Bounds on ground-state correlations in the Emery model on the CuO₂ plane

Spin-½ holes move on an infinite two-dimensional lattice with sites A, B and C in each cell. A is copper, and the rest oxygen. Each cell's bonds, with the far end's cell offset in brackets, are A–B, A–C, B–A(1,0), C–A(0,1). Coordination numbers are 4 for A, and 2 for B and C.

  H = Σ_bonds [−t T_ij + V n_i n_j] + Σ_sites [U d_i + ε n_i],

with T_ij = Σ_σ (c†_iσ c_jσ + h.c.), n_i = n_i↑ + n_i↓ and d_i = n_i↑ n_i↓. Here t = 1 and V = 1; U = 8, ε = 0 on A; U = 3, ε = 1 on B and C. There are n = 1/4 holes per site, or 3/4 per cell, and e is the ground-state energy per site. What can be proved about ⟨d(B00)⟩ and ⟨n(B00)⟩ and about other local means, in any ground state averaged over the translations and point symmetries of H? Sites are named by position, so B10 is site B of cell (1,0).

Bounds and proved ranges are rounded outwards (lower ends down, upper ends up), and a tiny safety margin can shift even round values. Percentages and ratios come from the printed numbers.

Averaging also over spin rotations changes none of the means bounded here. The state's expectation values (moments) have the given density, and obey four more kinds of constraint. Minimizing and maximizing a mean over all symmetric moments that do so is a semidefinite program, whose dual certifies the range.

Positivity: ⟨O†O⟩ ≥ 0 for every O on one bond, and for all linear combinations of the following. Operators are taken from windows: those of radius 0 to 3, counted in bonds, around the sites A00 B00 hold 2, 6, 12 and 24 sites. The largest supplies c_i; b_i. That of radius 1 supplies S_i; {n_i, n_i²}; c_i c_i; c†_i c_j; c_i c_j; ñ_i c_j; S_i c_j; c†_i c_j c_j; S_i S_j; S_i c_l. Here a pair i, j is a bond; l is two bonds from i; ñ_i = n_i − 1; b_iσ = (2n_i,−σ − 1)c_iσ; S is the spin. Adjoints and all spin components are included. Positivity is also imposed for all O on the sites A00 B00 C00, A00 B00 A10 and B00 A10 B10. These involve 796 moments and give e ≥ −0.4594.

Energy: a ground state lies below every trial state. Uncorrelated sites, filled at random so as to minimize just the on-site terms, have energy 0. A Hartree–Fock state (local spins up to 0.24, a net spin of 0.12 per site) gives e ≤ −0.3998. Separate strips holding 15/16 of the bonds, in matrix-product states of bond dimension 120, give e ≤ −0.3925. So the moments' energy is held below −0.3998.

Stationarity: ⟨[H, O]⟩ = 0 for every number-conserving O. A search among O of low degree gave 16 independent equations with no new moments, raising the bound to −0.4592. An example follows. We write X_ij = Σ_σ (c†_iσ c_jσ + h.c.) n_i,−σ.
O = Σ_σ c†_iσ c_jσ − h.c., with i = B10, j = A10, gives after merging equivalent terms
  −2⟨n(A10)⟩ + 2⟨n(B10)⟩ + ⟨T(A10,B10)⟩ − 7⟨X(A10,B10)⟩ + 2⟨X(B10,A10)⟩ + 2⟨T(B10,C10)⟩ − ⟨T(A10,A20)⟩ + ⟨T(B00,B10)⟩ − 2⟨n(B10) T(A10,C10)⟩ + ⟨n(A10) T(B10,A20)⟩ − ⟨n(B00) T(A10,B10)⟩ = 0.
Without stationarity, the moments found at the lowest and highest ⟨d(B00)⟩ make it 0.09 and 0.34.

Stability: the state is a ground state of H − μN for some chemical potential μ, so ⟨O†[H − μN, O]⟩ ≥ 0. This is imposed for linear combinations of one-site operators from the window of radius 1. Since μ is unknown, they have to conserve N. For Hermitian O it is the sum rule ⟨[O, [H, O]]⟩ ≥ 0:
  O = d(B00) gives 2⟨X(B00,A00)⟩ ≥ 0;
  O = n(B00) gives 2⟨T(A00,B00)⟩ ≥ 0.

The table has the proved ranges as constraints are added, and then as some are weakened again.
constraints | ⟨d(B00)⟩ | ⟨n(B00)⟩ | seconds
single bonds and energy | 0.0000 to 0.0352 | 0.037 to 0.290 | <0.1
positivity and energy | 0.0000 to 0.0206 | 0.072 to 0.237 | 6
+ stationarity | 0.0000 to 0.0140 | 0.118 to 0.187 | 7
+ stability | 0.0000 to 0.0140 | 0.118 to 0.187 | 6
no energy ceiling | 0.0000 to 0.1674 | 0.047 to 0.376 | 5
no energy ceiling and no stability | 0.0000 to 0.1674 | 0.026 to 0.376 | 6
For ⟨d(B00)⟩, stationarity narrows the range by 32%. With no ceiling it is 12 times as wide. For ⟨n(B00)⟩, stationarity narrows the range by 58%. With no ceiling it is 4.8 times as wide, and there stability cuts 6.0% of the range.

With all constraints, and P_ij = c†_i↑ c†_i↓ c_j↓ c_j↑ + h.c., the proved ranges are these, beside uncertified values.
mean | bonds apart | proved range | best trial state
⟨n(B00)⟩ | 0 | 0.118 to 0.187 | 0.138
⟨n(A00)⟩ | 0 | 0.377 to 0.514 | 0.473
⟨d(B00)⟩ | 0 | 0.0000 to 0.0140 | 0.0000
⟨d(A00)⟩ | 0 | 0.000 to 0.019 | 0.000
⟨T(A00,B00)⟩ | 1 | 0.370 to 0.460 | 0.395
⟨T(B00,B10)⟩ | 2 | 0.029 to 0.325 | 0.148
⟨T(B00,C00)⟩ | 2 | 0.056 to 0.282 | 0.130
⟨T(A00,A10)⟩ | 2 | 0.104 to 0.483 | 0.198
⟨S(A00)·S(B00)⟩ | 1 | −0.030 to 0.010 | 0.007
⟨S(B00)·S(C00)⟩ | 2 | −0.037 to 0.018 | 0.004
⟨S(B00)·S(B10)⟩ | 2 | −0.055 to 0.021 | 0.003
⟨n(A00) n(B00)⟩ | 1 | 0.003 to 0.049 | 0.026
⟨n(B00) n(C00)⟩ | 2 | 0.000 to 0.081 | 0.015
⟨n(B00) n(B10)⟩ | 2 | 0.000 to 0.094 | 0.014
⟨n(A00) n(A10)⟩ | 2 | 0.030 to 0.346 | 0.214
⟨P(A00,B00)⟩ | 1 | −0.013 to 0.017 | 0.000

The sign of the spin correlation is left open for ⟨S(A00)·S(B00)⟩, ⟨S(B00)·S(C00)⟩ and ⟨S(B00)·S(B10)⟩. The ranges prove, for instance, ⟨n(A00)⟩ > ⟨n(B00)⟩. The energy itself is known to 15% of the 0.3998 gained over the uncorrelated sites: −0.4592 ≤ e ≤ −0.3998.